A lower bound worked in full for singlet m-benzyne (C₆H₄), (4e, 4o)

The model geometry, chosen for the singlet, is planar C2v, with these bond lengths in Å: C1–C2, C2–C3 1.35; C1–C6, C3–C4 1.36; C4–C5, C5–C6 1.39; C2–H1 1.07; C4–H2, C6–H4 1.08; C5–H3 1.08. Angles: C3–C4–C5 114°, C6–C5–C4 112°, H2–C4–C5 124°. H is the Coulomb Hamiltonian of 4 electrons in the 4 natural orbitals of a ¹A₁ CASSCF/cc-pVDZ solution, with 18 inner orbitals (11 a₁, 1 b₁, 6 b₂) kept full.

Orbitals (C2v labels; main atomic weights):
1 (a₂): π(C3–C4, C1–C6); C4/C6 2p 57%, C1/C3 2p 42%
2 (b₁): π(C4–C5, C5–C6); C5 2p 44%, C4/C6 2p 40%
3 (b₁): π*(C4–C5, C5–C6); C5 2p 51%, C4/C6 2p 33%
4 (a₂): π*(C3–C4, C1–C6); C1/C3 2p 56%, C4/C6 2p 42%

With E_pq = Σ_σ a†_pσ a_qσ, and leaving out the constant energy of the nuclei and inner orbitals, H = Σ h_pq E_pq + ½ Σ (pq|rs)(E_pq E_rs − δ_qr E_ps). The integrals below, rounded to whole millihartrees (mEh), define this finite model, whose lower bounds say nothing about the continuum. Those not related to them by permutation symmetry are zero.
h₁₁ = −1218, h₂₂ = −1293, h₃₃ = −992, h₄₄ = −919, h₁₄ = −62, h₂₃ = 43
(11|11) = 337, (22|22) = 356, (33|33) = 389, (44|44) = 350, (11|22) = 294, (11|33) = 301, (11|44) = 336, (22|33) = 364, (22|44) = 293, (33|44) = 297
(12|12) = 43, (13|13) = 54, (14|14) = 79, (23|23) = 89, (24|24) = 44, (34|34) = 27
(11|14) = 9, (11|23) = 23, (12|13) = 42, (12|24) = 40, (12|34) = 29, (13|24) = 42, (13|34) = 30, (14|22) = 44, (14|23) = −9, (14|33) = 47, (14|44) = −8, (22|23) = −53, (23|33) = −65, (23|44) = 24, (24|34) = 28

Enclose its lowest singlet energy E by a trial state and a certificate short enough to check.

Energy bounds are rounded outwards (lower ones down, upper ones up), and floors on eigenvalues and the certificate's constant are rounded down. Gaps come from the printed energies.

The determinant Φ with occupations |2200⟩ has E₀ = 2h₁₁ + 2h₂₂ + (11|11) + (22|22) + 4(11|22) − 2(12|12) = −3239. These orthogonal functions have its spin:
E₃₁E₄₂Φ, with squared norm 4 and coupling to Φ 4(13|24) − 2(14|23) = 186
E₃₂²Φ/2, with coupling to Φ (23|23) = 89, lies −2h₂₂ + 2h₃₃ − (22|22) + (33|33) − 4(11|22) + 4(11|33) + 2(12|12) − 2(13|13) = 641 above it
E₄₁²Φ/2, with coupling to Φ (14|14) = 79
E₃₁²Φ/2, with coupling to Φ (13|13) = 54
E₃₁²E₄₂²Φ/4, with coupling to Φ 0
On Φ and these, H − E₀ has the lower triangle [0; 186, 2724; 89, −40, 641; 79, −40, 0, 605; 54, 110, 43, 27, 692; 0, 186, 79, 89, 44, 1290]. The coefficients 1, −0.07, −0.14, −0.13, −0.05, 0.03 give E ≤ −3239 − 39.9333/1.0595 ≤ −3276.69. Full CI, which is numerically exact, gives E ≤ −3278.056, so the correlation energy E₀ − E is 39.056 mEh.

On 4 electrons, H is a sum over pairs of K = (h + h′)/3 + v, where h and h′ act on the pair's two electrons and v is their repulsion. A singlet has on average 3 singlet and 3 triplet pairs. Each costs at least K's lowest eigenvalue for its spin (the D condition). The normalized pair 11 has 2×(−1218)/3 + 337 = −475.0, and 12 has (−1218 − 1293)/3 + 294 ± 43. Here are K's blocks, as rounded lower triangles, each with a floor on its eigenvalues that was proved by exact elimination.
Singlet 11, 14, 22, 23, 33, 44: [−475.0; −16.5, −297.3; 43.0, 56.6, −506.0; 59.4, 71.0, −54.7, −308.7; 54.0, 42.4, 89.0, −71.7, −272.3; 79.0, −40.5, 44.0, 39.6, 27.0, −262.7] ≥ −582.0
Singlet 12, 13, 24, 34: [−500.0; 79.3, −381.7; 63.3, 20.0, −400.3; 33.0, 56.3, 66.3, −313.0] ≥ −556.2
Triplet 12, 13, 24, 34: [−586.0; −4.7, −489.7; 16.7, 38.0, −488.3; 51.0, 3.7, 10.3, −367.0] ≥ −600.2
Triplet 14, 23: [−455.3; −13.0, −486.7] ≥ −491.4
So E ≥ −3×582.0 − 3×600.2 = −3546.6, a gap of 688% of the correlation energy.

Holes give the Q condition. The full shell has the Fock elements F₁₁ = −1218 + 337 + 2×294 − 43 + 2×301 − 54 + 2×336 − 79 = 805, F₂₂ = −1293 + 356 + 2×294 − 43 + 2×364 − 89 + 2×293 − 44 = 789, F₃₃ = −992 + 389 + 2×301 − 54 + 2×364 − 89 + 2×297 − 27 = 1151, F₄₄ = −919 + 350 + 2×336 − 79 + 2×293 − 44 + 2×297 − 27 = 1133, F₁₄ = 51 and F₂₃ = −51, and the energy tr(h + F) = −544. Its 4 holes have −F for h and the same repulsion, and form 3 singlet and 3 triplet pairs.
Singlet 11, 14, 22, 23, 33, 44: [−199.7; −11.3, −231.0; 43.0, 56.6, −170.0; 59.4, 71.0, −50.9, −193.7; 54.0, 42.4, 89.0, −67.9, −378.3; 79.0, −35.4, 44.0, 39.6, 27.0, −405.3] ≥ −466.6
Singlet 12, 13, 24, 34: [−194.3; 82.0, −297.0; 67.0, 20.0, −303.7; 33.0, 60.0, 69.0, −437.3] ≥ −480.3
Triplet 12, 13, 24, 34: [−280.3; −2.0, −405.0; 13.0, 38.0, −391.7; 51.0, 0, 13.0, −491.3] ≥ −504.0
Triplet 14, 23: [−389.0; −13.0, −371.7] ≥ −396.0
So E ≥ −544 − 3×480.3 − 3×504.0 = −3496.9, a gap of 560%.

Subtracting squares first does better. Let γ_pq = ⟨E_pq⟩ and Γ_pq,rs = Σ_στ ⟨a†_pσ a†_qτ a_sτ a_rσ⟩ = Γ_qp,sr = Γ_rs,pq in a real state, so that ⟨H⟩ = Σ h_pq γ_pq + ½ Σ (pr|qs) Γ_pq,rs. ‖B‖² is ⟨B†B⟩ summed over any spin components, P†_pq = a†_p↑a†_q↓ + a†_q↑a†_p↓ (one term if p = q), and σ_pq = a†_p σ a_q with Pauli's matrices.
s₁ = ‖P†₁₂ + 0.58P†₁₃ + 0.55P†₂₄ + 0.11P†₃₄‖² = 3.302 − 1.3364γ₁₁ − 1.3025γ₂₂ − 0.3485γ₃₃ − 0.3146γ₄₄ − 1.2276γ₁₄ − 1.281γ₂₃ + Γ₁₂,₁₂ + Γ₁₂,₂₁ + 0.3364Γ₁₃,₁₃ + 0.3364Γ₁₃,₃₁ + 0.3025Γ₂₄,₂₄ + 0.3025Γ₂₄,₄₂ + 0.0121Γ₃₄,₃₄ + 0.0121Γ₃₄,₄₃ + 1.16Γ₁₂,₁₃ + 1.1Γ₁₂,₂₄ + 1.16Γ₁₂,₃₁ + 0.22Γ₁₂,₃₄ + 1.1Γ₁₂,₄₂ + 0.22Γ₁₂,₄₃ + 0.638Γ₁₃,₂₄ + 0.1276Γ₁₃,₃₄ + 0.638Γ₁₃,₄₂ + 0.1276Γ₁₃,₄₃ + 0.121Γ₂₄,₃₄ + 0.121Γ₂₄,₄₃
s₂ = ‖P†₁₁ + P†₂₃ + 0.15P†₄₄ + 0.1P†₁₄‖² = 3.0425 − 1.01γ₁₁ − γ₂₂ − γ₃₃ − 0.0325γ₄₄ − 0.23γ₁₄ + 0.5Γ₁₁,₁₁ + 0.01Γ₁₄,₁₄ + 0.01Γ₁₄,₄₁ + Γ₂₃,₂₃ + Γ₂₃,₃₂ + 0.01125Γ₄₄,₄₄ + 0.2Γ₁₁,₁₄ + 2Γ₁₁,₂₃ + 0.15Γ₁₁,₄₄ + 0.2Γ₁₄,₂₃ + 0.2Γ₁₄,₃₂ + 0.03Γ₁₄,₄₄ + 0.3Γ₂₃,₄₄
s₃ = ‖P†₂₂ + 0.92P†₁₄ + 0.15P†₃₃‖² = 2.7153 − 0.8464γ₁₁ − γ₂₂ − 0.0225γ₃₃ − 0.8464γ₄₄ + 0.8464Γ₁₄,₁₄ + 0.8464Γ₁₄,₄₁ + 0.5Γ₂₂,₂₂ + 0.01125Γ₃₃,₃₃ + 1.84Γ₁₄,₂₂ + 0.276Γ₁₄,₃₃ + 0.15Γ₂₂,₃₃
s₄ = ‖E₁₄ − 0.85E₂₃ + 0.2E₄₁ − 0.2E₃₂‖² = 0.04γ₁₁ + 0.04γ₂₂ + 0.7225γ₃₃ + γ₄₄ + 1.04Γ₁₄,₄₁ + 0.7625Γ₂₃,₃₂ + 0.4Γ₁₁,₄₄ − 0.74Γ₁₂,₄₃ − 1.78Γ₁₃,₄₂ + 0.34Γ₂₂,₃₃
s₅ = ‖P†₂₂ − 0.73P†₂₃ + 0.14P†₃₃‖² = 2.0854 − 1.5329γ₂₂ − 0.5525γ₃₃ + 1.6644γ₂₃ + 0.5Γ₂₂,₂₂ + 0.5329Γ₂₃,₂₃ + 0.5329Γ₂₃,₃₂ + 0.0098Γ₃₃,₃₃ − 1.46Γ₂₂,₂₃ + 0.14Γ₂₂,₃₃ − 0.2044Γ₂₃,₃₃
s₆ = ‖P†₂₂ + 0.9P†₁₁ + 0.22P†₃₃ + 0.16P†₄₄‖² = 1.884 − 0.81γ₁₁ − γ₂₂ − 0.0484γ₃₃ − 0.0256γ₄₄ + 0.405Γ₁₁,₁₁ + 0.5Γ₂₂,₂₂ + 0.0242Γ₃₃,₃₃ + 0.0128Γ₄₄,₄₄ + 0.9Γ₁₁,₂₂ + 0.198Γ₁₁,₃₃ + 0.144Γ₁₁,₄₄ + 0.22Γ₂₂,₃₃ + 0.16Γ₂₂,₄₄ + 0.0352Γ₃₃,₄₄
s₇ = ‖E₂₄ + 0.84E₁₃ + 0.23E₃₁ + 0.17E₄₂‖² = 0.0529γ₁₁ + 0.0289γ₂₂ + 0.7056γ₃₃ + γ₄₄ + 0.7585Γ₁₃,₃₁ + 1.0289Γ₂₄,₄₂ + 0.3864Γ₁₁,₃₃ + 0.7456Γ₁₂,₃₄ + 1.7582Γ₁₄,₃₂ + 0.34Γ₂₂,₄₄
s₈ = ‖σ₃₄ − 0.84σ₂₁ + 0.82σ₄₃ − 0.72σ₁₂‖² = 2.1168γ₁₁ + 1.5552γ₂₂ + 2.0172γ₃₃ + 3γ₄₄ − 2.448Γ₁₂,₁₂ − 1.224Γ₁₂,₂₁ − 3.3448Γ₃₄,₃₄ − 1.6724Γ₃₄,₄₃ − 3.6288Γ₁₁,₂₂ + 2.8608Γ₁₃,₂₄ + 5.7216Γ₁₃,₄₂ + 2.8176Γ₁₄,₂₃ + 5.6352Γ₁₄,₃₂ − 4.92Γ₃₃,₄₄
s₉ = ‖σ₂₂ + 0.86σ₄₄‖² = 3γ₂₂ + 2.2188γ₄₄ − 3Γ₂₂,₂₂ − 1.72Γ₂₄,₂₄ − 3.44Γ₂₄,₄₂ − 2.2188Γ₄₄,₄₄
s₁₀ = ‖σ₂₃ + 0.88σ₁₄ − 0.22σ₃₂ − 0.21σ₄₁‖² = 0.1323γ₁₁ + 0.1452γ₂₂ + 3γ₃₃ + 2.3232γ₄₄ − 1.637Γ₁₄,₁₄ − 0.8185Γ₁₄,₄₁ − 2.0968Γ₂₃,₂₃ − 1.0484Γ₂₃,₃₂ + 1.1088Γ₁₁,₄₄ + 1.6144Γ₁₂,₃₄ + 0.8072Γ₁₂,₄₃ − 3.7048Γ₁₃,₂₄ − 1.8524Γ₁₃,₄₂ + 1.32Γ₂₂,₃₃

In ⟨H⟩ − 66s₁ − 41s₂ − 36.8s₃ − 68s₄ − 39.9s₅ − 76.1s₆ − 54s₇ − 8s₈ − 6.4s₉ − 10s₁₀, these coefficients change:
constant: −3.302×66 − 3.0425×41 − 2.7153×36.8 − 2.0854×39.9 − 1.884×76.1 ≥ −669.18
γ₁₁: −1218 + 1.3364×66 + 1.01×41 + 0.8464×36.8 − 0.04×68 + 0.81×76.1 − 0.0529×54 − 2.1168×8 − 0.1323×10 ≈ −1019.43
γ₂₂: −1293 + 1.3025×66 + 41 + 36.8 − 0.04×68 + 1.5329×39.9 + 76.1 − 0.0289×54 − 1.5552×8 − 3×6.4 − 0.1452×10 ≈ −1029.35
γ₃₃: −992 + 0.3485×66 + 41 + 0.0225×36.8 − 0.7225×68 + 0.5525×39.9 + 0.0484×76.1 − 0.7056×54 − 2.0172×8 − 3×10 ≈ −1034.81
γ₄₄: −919 + 0.3146×66 + 0.0325×41 + 0.8464×36.8 − 68 + 0.0256×76.1 − 54 − 3×8 − 2.2188×6.4 − 2.3232×10 ≈ −1047.24
γ₁₄: −124 + 1.2276×66 + 0.23×41 ≈ −33.55
γ₂₃: 86 + 1.281×66 − 1.6644×39.9 ≈ 104.14
Γ₁₁,₁₁: 168.5 − 0.5×41 − 0.405×76.1 ≈ 117.18
Γ₁₂,₁₂: 294 − 66 + 2.448×8 ≈ 247.58
Γ₁₂,₂₁: 43 − 66 + 1.224×8 ≈ −13.21
Γ₁₃,₁₃: 301 − 0.3364×66 ≈ 278.8
Γ₁₃,₃₁: 54 − 0.3364×66 − 0.7585×54 ≈ −9.16
Γ₁₄,₁₄: 336 − 0.01×41 − 0.8464×36.8 + 1.637×10 ≈ 320.81
Γ₁₄,₄₁: 79 − 0.01×41 − 0.8464×36.8 − 1.04×68 + 0.8185×10 ≈ −15.09
Γ₂₂,₂₂: 178 − 0.5×36.8 − 0.5×39.9 − 0.5×76.1 + 3×6.4 = 120.8
Γ₂₃,₂₃: 364 − 41 − 0.5329×39.9 + 2.0968×10 ≈ 322.71
Γ₂₃,₃₂: 89 − 41 − 0.7625×68 − 0.5329×39.9 + 1.0484×10 ≈ −14.63
Γ₂₄,₂₄: 293 − 0.3025×66 + 1.72×6.4 ≈ 284.04
Γ₂₄,₄₂: 44 − 0.3025×66 − 1.0289×54 + 3.44×6.4 ≈ −9.51
Γ₃₃,₃₃: 194.5 − 0.01125×36.8 − 0.0098×39.9 − 0.0242×76.1 ≈ 191.85
Γ₃₄,₃₄: 297 − 0.0121×66 + 3.3448×8 ≈ 322.96
Γ₃₄,₄₃: 27 − 0.0121×66 + 1.6724×8 ≈ 39.58
Γ₄₄,₄₄: 175 − 0.01125×41 − 0.0128×76.1 + 2.2188×6.4 ≈ 187.76
Γ₁₁,₁₄: 18 − 0.2×41 = 9.8
Γ₁₁,₂₂: 43 − 0.9×76.1 + 3.6288×8 ≈ 3.54
Γ₁₁,₂₃: 84 − 2×41 = 2
Γ₁₁,₃₃: 54 − 0.198×76.1 − 0.3864×54 ≈ 18.07
Γ₁₁,₄₄: 79 − 0.15×41 − 0.4×68 − 0.144×76.1 − 1.1088×10 ≈ 23.6
Γ₁₂,₁₃: 46 − 1.16×66 = −30.56
Γ₁₂,₂₄: 80 − 1.1×66 = 7.4
Γ₁₂,₃₁: 84 − 1.16×66 = 7.44
Γ₁₂,₃₄: 84 − 0.22×66 − 0.7456×54 − 1.6144×10 ≈ 13.07
Γ₁₂,₄₂: 88 − 1.1×66 = 15.4
Γ₁₂,₄₃: −18 − 0.22×66 + 0.74×68 − 0.8072×10 ≈ 9.73
Γ₁₃,₂₄: 58 − 0.638×66 − 2.8608×8 + 3.7048×10 ≈ 30.05
Γ₁₃,₃₄: 60 − 0.1276×66 ≈ 51.58
Γ₁₃,₄₂: −18 − 0.638×66 + 1.78×68 − 5.7216×8 + 1.8524×10 ≈ 33.68
Γ₁₃,₄₃: 94 − 0.1276×66 ≈ 85.58
Γ₁₄,₂₂: 80 − 1.84×36.8 ≈ 12.29
Γ₁₄,₂₃: 58 − 0.2×41 − 2.8176×8 ≈ 27.26
Γ₁₄,₃₂: 84 − 0.2×41 − 1.7582×54 − 5.6352×8 ≈ −64.22
Γ₁₄,₃₃: 60 − 0.276×36.8 ≈ 49.84
Γ₁₄,₄₄: −16 − 0.03×41 = −17.23
Γ₂₂,₂₃: −106 + 1.46×39.9 ≈ −47.75
Γ₂₂,₃₃: 89 − 0.15×36.8 − 0.34×68 − 0.14×39.9 − 0.22×76.1 − 1.32×10 ≈ 24.83
Γ₂₂,₄₄: 44 − 0.16×76.1 − 0.34×54 ≈ 13.46
Γ₂₃,₃₃: −130 + 0.2044×39.9 ≈ −121.84
Γ₂₃,₄₄: 56 − 0.3×41 = 43.7
Γ₂₄,₃₄: 48 − 0.121×66 ≈ 40.01
Γ₂₄,₄₃: 56 − 0.121×66 ≈ 48.01
Γ₃₃,₄₄: 27 − 0.0352×76.1 + 4.92×8 ≈ 63.68
Sharing each, unrounded, among its equal moments gives new integrals, and a new K.
Singlet 11, 14, 22, 23, 33, 44: [−445.26; −0.98, −383.17; 3.54, 8.69, −444.63; 1.41, −18.48, −9.22, −379.98; 18.07, 35.24, 24.83, −61.61, −306.17; 23.60, −20.09, 13.46, 30.90, 63.68, −322.63] ≥ −450.01
Singlet 12, 13, 24, 34: [−448.55; 5.80, −415.11; 5.81, 31.87, −417.66; 11.40, 62.99, 61.37, −331.48] ≥ −450.01
Triplet 12, 13, 24, 34: [−422.13; −1.64, −396.79; 1.59, −1.81, −398.64; 1.67, −11.41, 13.36, −410.64] ≥ −422.50
Triplet 14, 23: [−352.99; 45.74, −350.72] ≥ −397.61
So E ≥ −669.18 − 3×450.01 − 3×422.50 = −3286.71, a gap of 22%, and with the short trial state −3286.71 ≤ E ≤ −3276.69.

What each square buys, with the weights optimized afresh each time:
square | E ≥ with those up to it | E ≥ with all but it
s₁ | −3482 | −3388.7
s₂ | −3428.6 | −3319.5
s₃ | −3402.5 | −3308.5
s₄ | −3388.4 | −3339.1
s₅ | −3377.7 | −3323.3
s₆ | −3346.7 | −3364.9
s₇ | −3317.0 | −3323.4
s₈ | −3308.1 | −3314.1
s₉ | −3292.7 | −3302.4
s₁₀ | −3285.0 | −3292.7

A semidefinite program over all squares of aa, a†a† and a†a (DQG) certifies −3279.611 (a gap of 4.0%, in 0.03 s). Adding T1 and T2′, the sums of two squares of cubic operators whose three-electron terms cancel, gives −3278.061 (a gap of 0.013%, in 0.07 s).